Casimir bounds for Fe₈ as a sulfide-bridged singly bridged double cubane

Sites 1, 2, 3, 6, 7, 8 are Fe²⁺ (s = 2); sites 4, 5 are Fe³⁺ (s = 5/2). H = Σ J Sᵢ·Sⱼ over 13 bonds (model values, cm⁻¹):
J = 400 on 4–5
J = 150 on 1–4, 2–4, 3–4, 5–6, 5–7, 5–8
J = 100 on 1–2, 1–3, 2–3, 6–7, 6–8, 7–8
Bound E₀, the lowest of its 562,500 energies, by splitting H into solvable pieces.

Bounds are rounded outwards (lower ones down, upper ones up). Gaps, the slack and its shares come from the printed numbers.

If H is a sum of pieces, E₀ is at least the sum of their lowest eigenvalues. S(A) sums the spins on the sites A, so S(A)² = Σ s(s+1) + 2Σ Sᵢ·Sⱼ. Two such spins of sizes a and b, coupled to c (written a ⊗ b → c), have S(A)·S(B) = [c(c+1) − a(a+1) − b(b+1)]/2. Images are under the 72 symmetries generated by (2 3), (7 8), (6 7), (1 2) and (1 6)(2 7)(3 8)(4 5).

Minimizing each bond, E₀ ≥ −6×100×2×(2 + 1) − 6×150×2×(5/2 + 1) − 400×(5/2)×(5/2 + 1) = −13400. That would need S₄·S(1,2,3,5) = −3×7 − 8.75 = −29.75, below its minimum −23.75.

A star is a site with some of its neighbours. A linear program shares the couplings among stars:
  125 S₄·S(1,2,3,5) ≥ −125×(5/2)×(17/2 + 1) = −2968.75; likewise S₅·S(4,6,7,8)
  50 S₁·S(2,3) ≥ −50×2×(4 + 1) = −500; likewise S₂·S(1,3), S₃·S(1,2), S₆·S(7,8), S₇·S(6,8) and S₈·S(6,7)
  25 S₄·S(1,5) ≥ −25×(5/2)×(9/2 + 1) = −343.75; likewise S₄·S(2,5), S₄·S(3,5), S₅·S(4,6), S₅·S(4,7) and S₅·S(4,8)
Pairs in several pieces get their full J: 2×50 = 100 on 1–2; 125 + 25 = 150 on 1–4; 2×125 + 6×25 = 400 on 4–5 (and pairs equivalent by symmetry). So E₀ ≥ −2×2968.75 − 6×500 − 6×343.75 = −11000. No weights do better: ⟨Sᵢ·Sⱼ⟩ = −5 on 1–2, 1–3, 1–4, 2–3, 2–4, 3–4, 5–6, 5–7, 5–8, 6–7, 6–8, 7–8; −8.75 on 4–5 obeys all such inequalities at this energy. But it makes S(1,2,3,4)² = 26.75 + 2×(−6×5) = −33.25, below its minimum 0.75.

Adding triangles and tetrahedra:
  50 S(1,2,3,4)² ≥ 50×(1/2)×(3/2) = 37.5; likewise S(5,6,7,8)²
  50 S₄·S(1,5) ≥ −50×(5/2)×(9/2 + 1) = −687.5; likewise S₄·S(2,5), S₄·S(3,5), S₅·S(4,6), S₅·S(4,7) and S₅·S(4,8)
  100 S₄·S₅ ≥ −100×(5/2)×(5/2 + 1) = −875
Pairs in several pieces get their full J: 100 + 50 = 150 on 1–4; 100 + 6×50 = 400 on 4–5 (and pairs equivalent by symmetry). Subtract the squares' s(s+1) terms, 300×6 + 100×8.75 = 2675. So E₀ ≥ 2×37.5 − 6×687.5 − 875 − 2675 = −7600. Bicliques such as S(1,2)·S(3,4) gain nothing.

S(A)², S(B)² and S(A)·S(B) commute, so mixed pieces are solvable too, bonded or not:
  150 S₄·S(1,2,3,5) + 30 S(1,2,3,5)² is least at 5/2 ⊗ 11/2 → 3: 150×(−16.25) + 30×35.75 = −1365 [2 images]
  −60 S₄·S(6,7,8) + 20 S(6,7,8)² is least at 5/2 ⊗ 3 → 11/2: −60×7.5 + 20×12 = −210 [2 images]
  100 S₄·S₅ ≥ −100×(5/2)×(5/2 + 1) = −875
Pairs in several pieces get their full J: 60 + 40 = 100 on 1–2; 60 − 60 = 0 on 1–5; 2×150 + 100 = 400 on 4–5 (and pairs equivalent by symmetry). Subtract the squares' s(s+1) terms, 60×8.75 + 300×6 = 2325. So E₀ ≥ −2×1365 − 2×210 − 875 − 2325 = −6350.

Any state's mean energy bounds E₀ from above. A collinear state with 2, 3, 5, 6 down frustrates 1–4, 2–3, 5–6, 7–8 and gives −2500 − 4×750 − 4×400 + 2×400 + 2×750 = −4800. In a coupled state Sᵢ acts as gᵢS(A) (projection theorem), with g = 1 at first. Joining A to B adds the energy K times the product S(A)·S(B), where K = Σ J gᵢgⱼ over the bonds between them:
  Align S(3,5) to 9/2: g = 4/9 for s = 2 and 5/9 for s = 5/2.
  Align S(4,6) to 9/2: g = 4/9 for s = 2 and 5/9 for s = 5/2.
  S₁ with S₂, 2 ⊗ 2 → 1: product (2 − 6 − 6)/2 = −5, K = 100, energy −500; g scales by 1/2 and 1/2.
  S(1,2) with S(3,5), 1 ⊗ 9/2 → 11/2: product (35.75 − 2 − 24.75)/2 = 4.5, K = 2×100×(4/9)×(1/2) = 400/9, energy 200; g scales by (2 + 4.5)/35.75 = 2/11 and 9/11.
  S(1,2,3,5) with S(4,6), 11/2 ⊗ 9/2 → 1: product (2 − 35.75 − 24.75)/2 = −29.25, K = 2×150×(1/11)×(5/9) + 150×(4/11)×(5/9) + 400×(5/11)×(5/9) + 150×(4/9)×(5/11) = 17500/99, energy −56875/11; g scales by (35.75 − 29.25)/2 = 13/4 and −9/4.
  S₇ with S₈, 2 ⊗ 2 → 1: product (2 − 6 − 6)/2 = −5, K = 100, energy −500; g scales by 1/2 and 1/2.
  S(1…6) with S(7,8), 1 ⊗ 1 → 0: product (0 − 2 − 2)/2 = −2, K = 2×150×(1/2)×(65/44) + 2×100×(−1)×(1/2) = 2675/22, energy −2675/11.
So E₀ ≤ −2×500 + 200 − 56875/11 − 2675/11 = −68350/11, with S = 0.

method | certified E₀ | relative gap to −6225.3
13 bonds | ≥ −13400.0 | 115%
+ 46 stars | ≥ −11000.0 | 77%
+ 10 triangles and tetrahedra | ≥ −7600.0 | 22%
+ 6 bicliques | ≥ −7600.0 | 22%
5 pieces as above | ≥ −6350.0 | 2.0%
SDP, ⟨O†O⟩ ≥ 0 for O linear in the spins (5 moments, <0.1 s) | ≥ −7268.8 | 17%
SDP, O quadratic (37 moments, <0.1 s) | ≥ −6228.4 | 0.050%
collinear | ≤ −4800.0 | 23%
coupled | ≤ −6213.6 | 0.19%
matrix-product state (6 multiplets kept, S = 0, 0.6 s) | ≤ −6225.3 | 0

Uncertified ⟨Sᵢ·Sⱼ⟩, averaged over images, in the matrix-product state (coupled state in brackets): −1.00 (−1.00) on 1–2, −2.87 (−2.95) on 1–4, −7.60 (−7.39) on 4–5. The last split's slack, −6225.3 + 6350 = 124.7, divides among its pieces by how far their means in that state (from unrounded correlations) exceed their minima:
piece | mean | minimum | share with images
100 S₄·S₅ | −760.4 | −875 | 92%
150 S₄·S(1,2,3,5) + 30 S(1,2,3,5)² | −1362.0 | −1365 | 5%
−60 S₄·S(6,7,8) + 20 S(6,7,8)² | −208.0 | −210 | 3%